A particle in a convex hexagon

The vertices are A(0, 0), B(3, 0), C(3, 2), D(2, 3), E(1, 3) and F(0, 1). Bound the lowest eigenvalue λ of the continuum −∇² with hard walls.

Bounds are rounded outwards (lower ones down, upper ones up), and mean energies are rounded up. Gaps and errors come from the printed bounds.

Each side has a linear function d that vanishes on it, and a point's distance from it is d/|∇d|.

side | function | length | value at (3/2, 3/2) | length/distance
AB | d₁ = y | 3 | 3/2 | 2
BC | d₂ = 3 − x | 2 | 3/2 | 4/3
CD | d₃ = 5 − x − y | √2 | 2 | 1
DE | d₄ = 3 − y | 1 | 3/2 | 2/3
EF | d₅ = 2x + 1 − y | √5 | 5/2 | 2
FA | d₆ = x | 1 | 3/2 | 2/3

The area is S = 7.5, the perimeter P = 10.650, and the last column adds up to Q = 7.6667. As d₁ + 2d₂ + d₅ = 7, the inradius is R ≤ 7/(1 + 2 + √5) ≤ 1.337. With j = 2.4048255… the first zero of J₀, the classical inequalities for convex regions give:

name | inequality | bound
Hersch | λ ≥ (π/2R)² | 1.380
Makai | λ ≥ (πP/4S)² | 1.243
Faber–Krahn | λ ≥ πj²/S | 2.422
Pólya–Szegő | λ ≤ j²Q/2S | 2.956
Pólya | λ ≤ (πP/2S)² | 4.976

Next, |∇ψ|² = (∂yψ)² + (∂xψ)². The longest chords in these directions are 3×(0, 1) (between E and (1, 0)) and 3×(1, 0) (between F and (3, 1)). On a chord t×v, the squared derivative along v costs at least π²/t², so λ ≥ π²(1/9 + 1/9) ≥ 2.193.

Barta's bound is the infimum of −∇²φ/φ for a positive φ. With φ = d₁ d₂^0.8 d₃^0.3 d₄^0.7 d₅^0.6 d₆^0.4 that ratio is

0.16/d₂² + 0.42/d₃² + 0.21/d₄² + 1.2/d₅² + 0.24/d₆² + 0.6/(d₁d₃) + 1.4/(d₁d₄) + 1.2/(d₁d₅) − 0.48/(d₂d₃) + 1.92/(d₂d₅) + 0.64/(d₂d₆) − 0.42/(d₃d₄) + 0.36/(d₃d₅) + 0.24/(d₃d₆) − 0.84/(d₄d₅) − 0.96/(d₅d₆).

Exact Bernstein coefficients on 12 triangles show it to be at least 1.85. At (1.7, 1.5), where d = (1.5, 1.3, 1.8, 1.5, 2.9, 1.7), it is 1.861. This bound is below Faber–Krahn's.

Crouzeix–Raviart elements prove λ₂ ≥ 6.12, so Temple's bound is mean − variance/(6.12 − mean). The trial states are d₁d₂d₃d₄d₅d₆ times a polynomial. The mean energy and variance below belong to the polynomial that is best for Temple, and Rayleigh's upper bound has its own.

degree | terms | mean | variance | Temple | Rayleigh | gap/Rayleigh | time
0 | 1 | 3.272 | 6.762 | 0.897 | 3.272 | 73% | 8 ms
1 | 3 | 2.834 | 2.246 | 2.150 | 2.745 | 22% | 9 ms
2 | 6 | 2.968 | 2.525 | 2.166 | 2.683 | 19% | 9 ms
4 | 15 | 2.954 | 2.06 | 2.303 | 2.642 | 13% | 10 ms
6 | 28 | 2.8291 | 1.473 | 2.381 | 2.632 | 9.5% | 30 ms
8 | 45 | 2.765 | 1.131 | 2.427 | 2.6290 | 7.7% | 40 ms

Lehmann–Goerisch with 591 quintic finite-element functions gives 2.626956 ≤ λ ≤ 2.626960. Measured from the latter, Temple's error at degree 8 is about 98 times Rayleigh's. At F, with 153.4°, ψ grows as r^1.17, but these polynomials as r².